Quantum Max Cut on a polyhedron of 8 triangles and 6 quadrilaterals

On 12 qubits, hᵢⱼ = (1 − SWAPᵢⱼ)/2 projects on a singlet. Bound the top eigenvalue λ of Σ hᵢⱼ over the 24 edges 1–2, 1–8, 1–11, 2–3, 2–4, 2–6, 2–7, 3–4, 3–11, 4–5, 4–6, 4–12, 5–6, 5–10, 6–7, 6–9, 7–8, 8–9, 8–10, 8–11, 9–10, 10–11, 10–12, 11–12.

Bounds are rounded outwards (lower ones down, upper ones up). Percentages come from the printed bounds, and the share of λ that the matching achieves is rounded down.

Any state's score bounds λ from below. A maximum cut, {1,3,6,8,10,12} | {2,4,5,7,9,11}, misses 1–8, 2–4, 2–7, 4–5, 8–10, 10–12, and scores 18/2 as a product state. Singlets on the matching 1–8, 2–7, 3–11, 4–12, 5–10, 6–9 leave 1/4 on the other edges, and score 6 + 18/4 = 10.5.

From above, a star of d edges has Σh ≤ (d+1)/2, so the positive parts of 2⟨h⟩ − 1 form a fractional matching. Its dual, yᵢ + yⱼ ≥ 1 with y = 1/2 on every vertex, gives λ ≤ (24 + 6)/2 = 15.

Squares of Hermitian operators are nonnegative, and expand by h² = h and {hᵢⱼ, hᵢₖ} = (hᵢⱼ + hᵢₖ − hⱼₖ)/2. Images are under the 12 symmetries generated by (3 7)(4 6)(8 11)(9 12) and (1 3)(2 11)(4 8)(5 9)(6 10)(7 12).
  (2 − (h₁,₂ + h₁,₈ + h₁,₁₁))² = 4 − 2(h₁,₂ + h₁,₈ + h₁,₁₁) − 0.5(h₂,₈ + h₂,₁₁ + h₈,₁₁), weight 11, 6 images
  (8 − 4h₁,₂ − 3(h₂,₃ + h₂,₇) − 2(h₂,₄ + h₂,₆))² = 64 − 28h₁,₂ − 22.5(h₂,₃ + h₂,₇) − 16(h₂,₄ + h₂,₆) − 6(h₁,₃ + h₁,₇) − 4(h₁,₄ + h₁,₆) − 3(h₃,₄ + h₃,₆ + h₄,₇ + h₆,₇) − 4.5h₃,₇ − 2h₄,₆, weight 2, 6 images
  (3 − 2(h₁,₈ + h₁,₁₁ + h₈,₁₁))² = 9 − 6(h₁,₈ + h₁,₁₁ + h₈,₁₁), weight 1, 6 images
The weighted sum is ≥ 0, with constant 6×11×4 + 6×2×64 + 6×9 = 1086. Dropping non-edges, each coefficient of −h should reach 79:
  1–2, 3–11, 4–12, 5–10, 6–9, 7–8: 11×2 + 2×28 = 78, short by 1 each
  12 edges like 1–8: 11×2 + 2×22.5 + 2×3 + 6 = 79
  2–4, 2–6, 4–6, 8–10, 8–11, 10–11: 11×0.5 + 2×2×16 + 2×2 + 6 = 79.5
Since h ≤ 1, λ ≤ (1086 + 6)/79 < 13.8228.

Diagonalization certifies 12.52256 ≤ λ ≤ 12.52257. Measured from the lower end, the stars are 20% off and these squares 10%. At level k of a hierarchy, a semidefinite program finds the best sum of squares of degree-k polynomials in Paulis or swaps:
  Pauli level 1 (10 moments): λ ≤ 17.2501, 38% off
  swap level 1 (160 moments): λ ≤ 12.7791, 2.0% off
  Pauli level 2 (160 moments, 0.2 s): λ ≤ 12.6453, 0.98% off
  swap level 1 plus products of two edges (1014 moments, 3 s): λ ≤ 12.52257, <0.001% off

Uncertified ⟨h⟩ at swap level 1 (in brackets, the top eigenstate), for one edge of each symmetry class: 0.73 (0.80) on 1–2, 0.54 (0.49) on 1–8, 0.32 (0.30) on 2–4.

Total spin 6 scores 0. For each lower total spin S, the top eigenvalue, and its bound from swap level 1 with ⟨hS²⟩ = S(S+1)⟨h⟩ imposed:
  S = 5, irrep [11,1], dimension 12 − 1 = 11: 3.5; bound 3.672
  S = 4, irrep [10,2], dimension 66 − 12 = 54: 6.622; bound 6.969
  S = 3, irrep [9,3], dimension 220 − 66 = 154: 9.159; bound 9.510
  S = 2, irrep [8,4], dimension 495 − 220 = 275: 10.778; bound 11.328
  S = 1, irrep [7,5], dimension 792 − 495 = 297: 11.865; bound 12.437
  S = 0, irrep [6,6], dimension 924 − 792 = 132: 12.523; bound 12.778
Only S = 0 has a bound reaching λ.

By the printed squares alone, the matching achieves 10.5/13.8228 ≥ 75.9% of λ.